Delsarte–Yudin bounds for 79 pure states on ℂP³ with the Coulomb repulsion 1/r

N = 79 pure states of a system with 4 levels act as classical particles. Unit vectors x and y have the distance r = √(1 − |⟨x,y⟩|²). The energy E sums 1/r over all 3081 pairs, and E₀ is its minimum.

Bounds are rounded outwards (lower ones down, upper ones up). Gaps come from the printed bounds, and shares of the gap are rounded so that they add up.

With t = |⟨x,y⟩|², a pair has f(t) = 1/(1 − t)^(1/2). The zonal polynomials of ℂP³ are P₁ = (4t − 1)/3, P₂ = (15t² − 10t + 1)/6, P₃ = (56t³ − 63t² + 18t − 1)/10, P₄ = (210t⁴ − 336t³ + 168t² − 28t + 1)/15, … By the addition theorem, each structure factor S_k = 1 + (2/79) Σ_pairs P_k(t) is a sum of squares. For h = Σ c_k P_k,
E = 3120.5 c₀ − 39.5 h(1) + Σ_pairs (f − h) + 39.5 Σ_(k≥1) c_k S_k,
so E₀ ≥ 3120.5 c₀ − 39.5 h(1) if h ≤ f and c₁, c₂, … ≥ 0.

Where should h touch f? The uniform moments are ⟨t^j⟩ = 1/4, 1/10, 1/20, 1/35, … If S₁ to S_m vanished, a particle's 78 partners would have Σ t^j = 79⟨t^j⟩ − 1 = 75/4, 69/10, 59/20, 44/35, … up to j = m. Rule m, the Gauss or Radau quadrature for these sums, puts w partners at each root t of a polynomial. As f's derivatives are nonnegative, its Hermite interpolant there is an h ≤ f. Each has c_k ≥ 0, and proves E₀ ≥ 39.5 Σ w f. The last column is the rule's own 1 + Σ w P_(m+1)(t), which no real configuration can make negative. All entries are calculated from the unrounded t and w.
m | polynomial | t (w) | f(t) | lower bound | S_(m+1)
1 | 104t − 25 | 0.240 (78) | 1.147 | 3535.0 | −6.0
2 | t(125t − 46) | 0 (27.05), 0.368 (50.95) | 1.000, 1.258 | 3600.0 | −2.3
3 | 315t² − 170t + 13 | 0.092 (45.47), 0.447 (32.53) | 1.050, 1.345 | 3613.72 | 0.70
At m = 4, the rule has a root outside (0, 1). Rule 3 has S₅ = 2.6, S₆ = −0.041, S₇ = 0.91, S₈ = 1.4, S₉ = 0.86.

For an explicit h of degree 3, round the nodes to 0.1, 0.1, 0.45, 0.45 (doubled where h is tangent). Calculated unrounded and shown to 5 decimals, f's divided differences are
order 0: 1.05409, 1.05409, 1.3484, 1.3484
order 1: 0.58561, 0.84088, 1.22582
order 2: 0.72934, 1.09983
order 3: 1.05853
h = 1.05409 + 0.58561(t − 0.1) + 0.72934(t − 0.1)² + 1.05853(t − 0.1)²(t − 0.45)
= 0.99806 + 0.54559t + 0.0413t² + 1.05853t³
= 1.19152 + 0.77009 P₁ + 0.49286 P₂ + 0.18902 P₃.
Here f − h = (t − 0.1)²(t − 0.45)² f⁽⁴⁾(ξ)/24 ≥ 0, h(1) = 2.6435 and E₀ ≥ 3613.7.

Rule 3 violates S₆ ≥ 0. Linear programs go further, with h ≤ f proved in interval arithmetic.
degree | k > 3 held at S_k ≈ 0 | nearest shells t (w) with w ≥ 0.01, uncertified | lower bound | next S_k ≤ −0.002 (k ≤ 16) | seconds
6 | 6 | 0 (0.46), 0.094 (45.12), 0.448 (32.42) | 3613.75 | – | 0.05

The best of 843 numerical descents has, numerically, 79 inequivalent sites, with t from 0.0003 to 0.568. Its verified energy gives 3613.75 ≤ E₀ ≤ 3615.37. Random positions average 3697.20, so the correlation energy (the amount that the upper bound saves) is 81.83. Relative to the correlation energy, the gap is 98% at degree 1, 19% at 2, 2.0% at 3 and 2.0% at 6.

Of the remaining gap of 1.62, Σ (f − h) supplies 65.3% (all shares are uncertified, and from unrounded values). Here the trial's pairs are assigned to the relaxed optimum's nearest shell in t:
r | partners, relaxed | partners, trial | share of gap
0.743 | 32.4 | 31.24 | 47.9%
0.952 | 45.1 | 38.23 | 16.1%
1.000 | 0.46 | 8.53 | 1.3%
The S_k supply 34.7%. Forbidding P_k at degree 6 adds the last column to the relative gap. A 0 means zero within the solvers' tolerance.
k | c_k | relaxed S_k | trial S_k | share of gap | loss
1 | 0.766 | 0 | 1.4×10⁻⁵ | under 0.1% | 529%
2 | 0.484 | 0 | 0.00061 | 0.7% | 88%
3 | 0.175 | 0 | 0.013 | 5.4% | 15%
4 | 0 | 0.71 | 1.1 | 0% | 0
5 | 0 | 2.6 | 1.7 | 0% | 0
6 | 0.0181 | 0 | 0.64 | 28.6% | 0.036%

No slack term can exceed the gap, so a ground state has every r ≥ 0.24 (by interval bounds on the last f − h; the trial's least is 0.657) and S₁ ≤ 1.62/(39.5c₁) ≤ 0.054.